Eight strictly correlated electrons in a dome-shaped cloud

In continuous three-dimensional space, eight electrons have a density ρ ∝ (1 − r²/4) for r < 2. Pairs at distance d repel with w = 1/d. V is the least mean repulsion of any plan, a joint distribution of the 8 positions with density ρ.

Bounds on V and on integrals are rounded outwards (lower ones down, upper ones up), and percentages come from the printed numbers unless stated otherwise. The tangent's constant term is rounded down.

For a closed-form bound, project each position stereographically to a unit vector X in four dimensions, with r = 1.2 on the equator. Then 1/d = cc′/|X − X′| for c² = 2.4/(1.44 + r²). By its tangent in |X − X′|² near 1.5², 1/|X − X′| is at least 0.7037 + 0.2963 X·X′. The pair sums are squares of Σc and ΣcX less self-terms, and a mean square is at least the squared mean. With ∫ρc ≥ 7.227, ∫ρc² ≤ 6.692 and |∫ρcX| ≥ 0.39, this gives V ≥ ½[0.7037(7.227² − 6.692) + 0.2963(0.39² − 6.692)] ≥ 15.0.

Upper bounds. The mean number N(r) within r is 1, 2, … at r = 0.759, 0.977, 1.14, 1.29, 1.42, 1.56, 1.71. Cut ρ into 1600 thin shells of equal weight, deal them into 200 equally likely configurations, optimize each one's angles and rotate it at random. Placing electrons at N(r) = t, 1 + t, 2 + t, … for 0 < t < 1 gives V ≤ 15.6994, the zigzag t, 2 − t, 2 + t, 4 − t, 4 + t, … gives 15.6605, and annealing the deal gives 15.6422 (3 s).

Lower bounds. Suppose w ≥ g = u(r) + u(r′) + Σ_{l≤L} K_l(r, r′) P_l(cos θ) at all radii and mutual angles θ, where each kernel K_l is positive semidefinite. Summed over all pairs and self-pairs, its term is a sum of squared multipole moments, which average at least those of ρ (zero for l > 0). So V ≥ 7∫ρu + ½∬ρρK₀ − ½Σ∫ρK_l(r, r). A semidefinite program finds g in 18 radial splines, and interval arithmetic checks it everywhere, lowering it slightly where needed. Gaps to the best plan are relative to its repulsion:
L | unknowns | V ≥ | gap | time | g at r = r′ = 1.3
0 | 171 | 11.7373 | 25% | 5 s | 0.385
1 | 342 | 15.0560 | 3.7% | 7 s | 0.540 + 0.220 cos θ
2 | 513 | 15.5427 | 0.64% | 7 s | 0.587 + 0.290 cos θ + 0.088 P₂
3 | 684 | 15.6196 | 0.14% | 8 s | 0.611 + 0.333 cos θ + 0.138 P₂ + 0.033 P₃
4 | 855 | no gain | 0.14% | 10 s | 0.611 + 0.334 cos θ + 0.138 P₂ + 0.033 P₃
Terms of g under 0.0005 in size are left out.

So 15.6196 ≤ V ≤ 15.6422. What follows is uncertified. In the best plan, multipole fluctuations account for 3% of the unrounded gap (l = 0), 12% (l = 1), 18% (l = 2) and 8% (l = 3). The rest is any other l, w − g on the plan's pairs, and discretization.

The bound's derivative approximates the Kantorovich potential v = δV/δρ; a trap −v would balance the repulsion. The last three columns are averages over the best plan, for an electron at r and for the count within r:
r | N(r) | ρ | v − v(1.9) | r² × outward force | distance to nearest neighbour | count's variance
0.44 | 0.21 | 0.57 | 2.22 | 0.18 | 1.4 | 0.16
0.63 | 0.59 | 0.54 | 2.00 | 0.56 | 1.3 | 0.24
0.85 | 1.37 | 0.49 | 1.68 | 1.17 | 1.3 | 0.31
1 | 2.13 | 0.45 | 1.43 | 1.66 | 1.4 | 1.33
1.1 | 2.72 | 0.42 | 1.26 | 2.02 | 1.6 | 1.81
1.2 | 3.39 | 0.38 | 1.09 | 2.44 | 1.4 | 0.80
1.3 | 4.10 | 0.34 | 0.919 | 2.85 | 1.4 | 0.43
1.4 | 4.84 | 0.30 | 0.753 | 3.23 | 1.4 | 1.52
1.5 | 5.59 | 0.26 | 0.590 | 3.63 | 1.4 | 2.03
1.7 | 6.96 | 0.17 | 0.282 | 4.26 | 1.5 | 0.56
1.8 | 7.49 | 0.11 | 0.139 | 4.53 | 1.6 | 0.29
1.9 | 7.86 | 0.058 | 0 | 4.78 | 1.5 | 0.12

How closely the rounded series for g follow w at r = r′ = 1.3:
θ | w | L = 1 | L = 2 | L = 3
15° | 2.947 | 0.753 | 0.946 | 1.083
30° | 1.486 | 0.731 | 0.893 | 0.996
45° | 1.005 | 0.696 | 0.814 | 0.875
60° | 0.769 | 0.650 | 0.721 | 0.746
75° | 0.632 | 0.597 | 0.627 | 0.631
90° | 0.544 | 0.540 | 0.543 | 0.542
105° | 0.485 | 0.483 | 0.477 | 0.481
120° | 0.444 | 0.430 | 0.431 | 0.442
150° | 0.398 | 0.349 | 0.391 | 0.398
180° | 0.385 | 0.320 | 0.385 | 0.383

Each program's dual is a relaxed pair distribution. In any plan 8 + 2⟨Σ_{i<j} P_l(cos θ)⟩ is a mean square, but these distributions need to keep it nonnegative only for l ≤ L:
l | L = 1 | L = 2 | L = 3 | plan
1 | 0.1 | 0.1 | 0.2 | 0.2
2 | −17 | 0.2 | 0.4 | 0.3
3 | 19 | −10 | 0.4 | 0.6
4 | 23 | 33 | 15 | 17
5 | −3.0 | 2.1 | 12 | 7
6 | −0.2 | 12 | 9 | 13

Some of the plan's configurations, as radii and angles from the outermost, with their repulsion before rounding:
1.5 at 0°, 1.5 at 116°, 1.4 at 89°, 1.4 at 88°, 1.2 at 87°, 1.2 at 87°, 1.1 at 167°, 0.35 at 48°: repulsion 15.8
1.6 at 0°, 1.5 at 125°, 1.4 at 92°, 1.4 at 91°, 1.2 at 82°, 1.2 at 82°, 1.1 at 160°, 0.50 at 51°: repulsion 15.8
1.8 at 0°, 1.7 at 119°, 1.6 at 117°, 1.5 at 112°, 1.1 at 70°, 0.94 at 65°, 0.89 at 63°, 0.60 at 177°: repulsion 15.5
1.8 at 0°, 1.7 at 118°, 1.7 at 116°, 1.5 at 108°, 1.1 at 73°, 0.88 at 64°, 0.85 at 63°, 0.67 at 178°: repulsion 15.5
1.8 at 0°, 1.7 at 115°, 1.7 at 115°, 1.5 at 108°, 1.0 at 73°, 0.85 at 66°, 0.85 at 66°, 0.73 at 179°: repulsion 15.6